Casimir inequalities for a spin-1 Heisenberg strip with three sites, one triangle and one square per cell

Each cell n ∈ ℤ has spins aₙ, bₙ and cₙ of length 1 (ħ = 1), and

H = Σₙ [2 (aₙ·bₙ + aₙ·aₙ₊₁) + aₙ·cₙ + bₙ·cₙ + cₙ·aₙ₊₂].

Bound the ground-state energy per cell, e, in exact rationals by adding angular momenta.

Bounds and percentage ranges are rounded outwards (lower ends down, upper ends up), but a fraction's decimal after ≈ is rounded to the nearest. The gap and percentages come from the printed bounds.

Averaged over n, let x = ⟨aₙ·bₙ⟩, y = ⟨aₙ·cₙ⟩, z = ⟨aₙ·aₙ₊₁⟩, u = ⟨bₙ·cₙ⟩ and v = ⟨cₙ·aₙ₊₂⟩, so that e = 2x + y + 2z + u + v. A block here is two groups of spins, with one coupling inside each and one between them. The pairs in a group of total length A add up to [A(A + 1) − Σs(s + 1)]/2, and groups of lengths A ≥ B have a scalar product in [−B(A + 1), AB]. A block's lowest level is a linear inequality on the means, and a linear program combines these.

Single bonds give x ≥ −2, y ≥ −2, z ≥ −2, u ≥ −2 and v ≥ −2, so e ≥ −4 − 2 − 4 − 2 − 2 = −14.

Blocks of three spins:
- With a₁ + b₁ of length 0, 1 or 2, c₁·(a₁ + b₁) + 2 a₁·b₁ is at least 0 − 4 = −4, −2 − 2 = −4 or −3 + 2 = −1, so 2x + y + u ≥ −4 (the last optimum had −8).
- a₂·(a₁ + a₃) ≥ −1×(2 + 1), so z ≥ −3/2 (was −2).
- a₃·(c₁ + a₂) ≥ −1×(2 + 1), so z + v ≥ −3 (was −4).
Then e = (2x + y + u) + z + (z + v) ≥ −4 − 3/2 − 3 = −17/2 = −8.5. An optimal point is x = −1, y = −1, z = −3/2, u = −1, v = −3/2.

Blocks of four spins:
- a₃·(c₁ + a₂ + a₄) ≥ −1×(3 + 1), so 2z + v ≥ −4 (was −9/2).
Then e = (2x + y + u) + (2z + v) ≥ −4 − 4 = −8. An optimal point is x = −4/3, y = −1, z = −4/3, u = −1/3, v = −4/3. Such blocks of five or six gain nothing in x, y, z, u and v alone.

Bring in the uncoupled p = ⟨cₙ·aₙ₊₁⟩, q = ⟨bₙ·aₙ₊₁⟩, r = ⟨cₙ·bₙ₊₂⟩ and t = ⟨cₙ·aₙ₊₃⟩, which must cancel in the end:
- With b₁ + c₁ + a₂ of length 0, 1, 2 or 3, 2 a₁·(b₁ + c₁ + a₂) + b₁·c₁ + b₁·a₂ + c₁·a₂ is at least 0 − 3 = −3, −4 − 2 = −6, −6 + 0 = −6 or −8 + 3 = −5, so 2x + 2y + 2z + u + p + q ≥ −6.
- With b₁ + c₁ + a₂ of length 0, 1, 2 or 3, 3 a₁·(b₁ + c₁ + a₂) + b₁·c₁ + b₁·a₂ + c₁·a₂ is at least 0 − 3 = −3, −6 − 2 = −8, −9 + 0 = −9 or −12 + 3 = −9, so 3x + 3y + 3z + u + p + q ≥ −9.
- a₃·(c₁ + a₂ + b₃ + a₄) ≥ −1×(4 + 1), so x + 2z + v ≥ −5 (was −16/3).
- With c₁ + b₃ + a₄ of length 0, 1, 2 or 3, 3 a₃·(c₁ + b₃ + a₄) + c₁·b₃ + c₁·a₄ + b₃·a₄ is at least 0 − 3 = −3, −6 − 2 = −8, −9 + 0 = −9 or −12 + 3 = −9, so 3x + 3z + 3v + q + r + t ≥ −9.
- With c₁ + a₂ of length 0, 1 or 2, 2 a₃·(c₁ + a₂) + c₁·a₂ is at least 0 − 2 = −2, −4 − 1 = −5 or −6 + 1 = −5, so 2z + 2v + p ≥ −5.
- With b₁ + c₁ of length 0, 1 or 2, −a₂·(b₁ + c₁) + b₁·c₁ is at least 0 − 2 = −2, −1 − 1 = −2 or −2 + 1 = −1, so u − p − q ≥ −2.
- With b₃ + a₄ of length 0, 1 or 2, −2 c₁·(b₃ + a₄) + b₃·a₄ is at least 0 − 2 = −2, −2 − 1 = −3 or −4 + 1 = −3, so q − 2r − 2t ≥ −3.
Then e = (1/12)(2x + 2y + 2z + u + p + q) + (1/6)(3x + 3y + 3z + u + p + q) + (1/3)(2x + y + u) + (1/3)(x + 2z + v) + (1/9)(3x + 3z + 3v + q + r + t) + (1/6)(2z + 2v + p) + (5/12)(u − p − q) + (1/18)(q − 2r − 2t) ≥ −1/2 − 3/2 − 4/3 − 5/3 − 1 − 5/6 − 5/6 − 1/6 = −47/6 ≈ −7.8333. An optimal point is x = −7/6, y = −2/3, z = −7/6, u = −1, v = −3/2, p = 1/3, q = 2/3, r = 1, t = 5/6.

All two-group blocks of up to six among nine consecutive spins (ordered a₁, b₁, c₁, a₂, …), with 24 unknowns, give e ≥ −1205/168 ≈ −7.1726 from 9 inequalities, a separate certificate that is not printed. The uncoupled p, q, r and t were picked with hindsight, by trying subsets of the means in this program's certificate.

From above, take products of blocks in which two groups at full length are coupled to their least total spin. The projection theorem gives the moments, and a bond between blocks has their product. Periods of 1, 2 and 3 cells were searched.
- Single spins, repeated every two cells: point a₁, b₂, c₂ up and b₁, c₁, a₂ down. Then x = −1, y = −1, z = −1, u = 1 and v = −1, so e ≤ −5.
- Pairs: nothing lower was found.
- Up to five spins, repeated every two cells: couple c₂ + a₃ + b₄ (spin 3) with b₃ + a₄ (spin 2) to total spin 1, pointing up, so that, for example, ⟨c₂·b₃⟩ = −4/3, ⟨cᶻ₂⟩ = 2/3 and ⟨bᶻ₃⟩ = −1/2; point c₁ down. Then x = −4/3, y = (−2/3 − 1/3)/2 = −1/2, z = (−4/3 − 1/3)/2 = −5/6, u = (1/2 + 4/9)/2 = 17/36 and v = (−2/3 − 4/3)/2 = −1, so e ≤ −193/36 ≈ −5.3611.

Numerically, weighted clusters of 8 spins certify e ≥ −6.802 (0.2 s for the best cluster tried), and a matrix-product state of bond dimension 32 certifies e ≤ −6.312 (5 s). The gap between the rational bounds −1205/168 (from all two-group blocks) and −193/36 is 1.81, about 29% of |e| ≈ 6.312. By the numerical bounds, the rational lower bound's own error is 20 to 48% of that gap.

The matrix-product state has x = −1.070, y = −0.272, z = −1.020, u = −0.919, v = −0.942, p = 0.536, q = 0.381, r = 0.539 and t = 0.613 (uncertified). Its excess over −47/6, which includes its own error, is the sum of each inequality's slack times its multiplier:

inequality | slack | multiplier | product
2x + 2y + 2z + u + p + q ≥ −6 | 1.274 | 1/12 | 0.106
3x + 3y + 3z + u + p + q ≥ −9 | 1.912 | 1/6 | 0.319
2x + y + u ≥ −4 | 0.669 | 1/3 | 0.223
x + 2z + v ≥ −5 | 0.948 | 1/3 | 0.316
3x + 3z + 3v + q + r + t ≥ −9 | 1.437 | 1/9 | 0.160
2z + 2v + p ≥ −5 | 1.612 | 1/6 | 0.269
u − p − q ≥ −2 | 0.164 | 5/12 | 0.068
q − 2r − 2t ≥ −3 | 1.077 | 1/18 | 0.060

These products, from the rounded means, add up to 1.521.

With coupling J on the y, u and v bonds, e = 2x + Jy + 2z + Ju + Jv. Keep to coupled pairs. Other blocks then matter too, and give x + z ≥ −3, x + 2z ≥ −4, x + 2y + 2u ≥ −5, u + v ≥ −3, y + v ≥ −3 and y + u + v ≥ −4.

J | optimal x, y, z, u, v | e ≥
0 to 1/2 | −2, −1, −1, 1, −1 | −6 − J
1/2 to 1 | −1, −1, −3/2, −1, −1 | −5 − 3J
1 to 8 | −1, −1, −1, −1, −2 | −4 − 4J